Quantum bond vibrations in a C₁₈H₁₂ skeleton with two five-membered rings, one six-membered ring and one eight-membered ring

In a Su–Schrieffer–Heeger model without Coulomb terms, 18 π electrons in all, each of spin ½, move on 18 carbon atoms, bonded along 1–2–3–4–5–6–7–8–9–10–11–1, 2–9, 3–18–17–16–4, 5–15–14–13–12–6. The one-electron matrix h has −t on each of the 21 bonds, and each t is the coordinate of its own untruncated oscillator, with the potential (t − 1)²/κ and the quantum ω. In units of an unstrained bond's hopping, κ = 0.6 and ω = 0.05. Enclose the ground energy E, counted from the free oscillators' zero-point energy.

Bounds are rounded outwards (lower ones down, upper ones up), and both terms of a bond's energy are rounded so as to lower it. The tables' gaps come from the printed numbers.

At t = 1, det(x + h) = (x − 1)²(x¹⁶ + 2x¹⁵ − 18x¹⁴ − 38x¹³ + 122x¹² + 278x¹¹ − 384x¹⁰ − 990x⁹ + 546x⁸ + 1788x⁷ − 250x⁶ − 1560x⁵ − 55x⁴ + 568x³ + 8x² − 72x + 7). The occupied Hückel levels are −2.489, −2.148, −1.967, −1.454, −1.186, −1.000, −1.000, −0.562, −0.386, which before rounding give −24.385. A Lewis structure that doubles 1–11, 2–3, 4–16, 5–15, 6–12, 7–8, 9–10, 13–14, 17–18, at t = 1.6, gives E ≤ −9·2.6 = −23.4.

At any geometry the electrons' energy is at least −tr|X|, with X = h − μ, and tr|X| ≤ tr(A + XA⁻¹X)/2 for every matrix A > 0. That is quadratic in the t's, so H lies above a set of softened harmonic oscillators. For μ = 0 and a diagonal A, each atom adds −A/2. A bond gains −ct², with c the mean of 1/A on its two atoms, and its ground energy is −c/(1 − κc) + (ω/2)(√(1 − κc) − 1).
A = 2.1, as in McClelland's bound, gives E ≥ −18·1.05 − 21(0.6667 + 0.0039) = −32.9826. Better, take A = 2 on the twelve atoms with two bonds and 2.4 on the six atoms with three bonds:
eight bonds of type 2–2: c = 1/2, 1 − κc = 7/10, energy −0.7143 − 0.0041
eight bonds of type 2–3: c = 11/24, 1 − κc = 29/40, energy −0.6322 − 0.0038
five bonds of type 3–3: c = 5/12, 1 − κc = 3/4, energy −0.5556 − 0.0034
So E ≥ −(12·2 + 6·2.4)/2 − 8·0.7184 − 8·0.636 − 5·0.559 = −32.8302.

From above, relaxing the bonds to t = 1 + κp, with p the bond order, moves the levels to −3.29, −2.89, −2.66, −2.02, −1.63, −1.40, −1.34, −0.84, −0.55, at an elastic cost of 4.453. From the unrounded levels, that determinant gives E ≤ −28.780, and mixing in states with one phonon and one electron–hole pair gives E ≤ −28.818 (50 ms). The unrounded levels' HOMO–LUMO gap goes from 0.278 to 0.517. The tables give upper minus lower bound relative to the upper bound's gain over Hückel, here 4.433. The choice A = |X|, with μ at the Fermi level, makes the inequality exact at one geometry. At the relaxed one its diagonal is 1.70, 1.98, 1.98, 1.99, 2.07, 2.10, 1.72, 1.77, 2.02, 1.68, 1.77, 1.80, 1.84, 1.84, 1.81, 1.69, 1.76, 1.71. The first two rows are worked above, and the last bound is a separate certificate with a full matrix A.
A | E ≥ | gap
a number | −32.9826 | 94%
by number of bonds | −32.8302 | 91%
|X| with every t ≈ 1.35 | no bound: the oscillators are unstable | undefined
|X| at the relaxed geometry | no bound: the oscillators are unstable | undefined
optimized (80 ms) | −28.974 | 3.5%

The optimized A leaves frequencies of 0.31 to 0.86 times ω. Against the determinant it loses 0.194, 5.7% of that in the potential's minimum and 94.3% in zero-point energy, while the phonon admixture gains 0.038. Uncertified:
bonds | Hückel p | relaxed t | mean t in the lower bound
1–2 | 0.61 | 1.31 | 1.33
1–11 | 0.64 | 1.44 | 1.41
2–3 | 0.57 | 1.40 | 1.36
2–9 | 0.32 | 1.17 | 1.19
3–4 | 0.35 | 1.18 | 1.20
3–18 | 0.59 | 1.30 | 1.32
4–5 | 0.51 | 1.27 | 1.28
4–16 | 0.65 | 1.44 | 1.41
5–6 | 0.48 | 1.31 | 1.31
5–15 | 0.57 | 1.35 | 1.35
6–7 | 0.56 | 1.29 | 1.30
6–12 | 0.56 | 1.34 | 1.34
7–8 | 0.65 | 1.44 | 1.43
8–9 | 0.59 | 1.31 | 1.32
9–10 | 0.62 | 1.43 | 1.39
10–11 | 0.62 | 1.32 | 1.35
12–13 | 0.72 | 1.43 | 1.43
13–14 | 0.60 | 1.36 | 1.36
14–15 | 0.71 | 1.43 | 1.42
16–17 | 0.60 | 1.31 | 1.33
17–18 | 0.67 | 1.45 | 1.42

one change | range of relaxed t | E ≥, relaxed A | E ≥, optimized A | E ≤ | gap
ω = 0.03 | as above | unstable | −28.900 | −28.803 | 2.2%
ω = 0.3 | as above | unstable | −29.759 | −28.967 | 17%
ω = 0.5 | as above | unstable | −30.296 | −29.061 | 26%
ω = 1 | as above | unstable | −31.482 | −29.242 | 46%
κ = 0.1 | 1.03 to 1.07 | −25.153 | −25.153 | −25.121 | 4.3%
κ = 0.2 | 1.06 to 1.14 | −25.920 | −25.918 | −25.858 | 4.1%
κ = 0.3 | 1.09 to 1.22 | −26.686 | −26.681 | −26.596 | 3.8%
κ = 1.2 | 1.34 to 2.04 | unstable | −33.651 | −33.401 | 2.8%
κ = 1.5 | 1.41 to 2.34 | unstable | −36.058 | −35.761 | 2.6%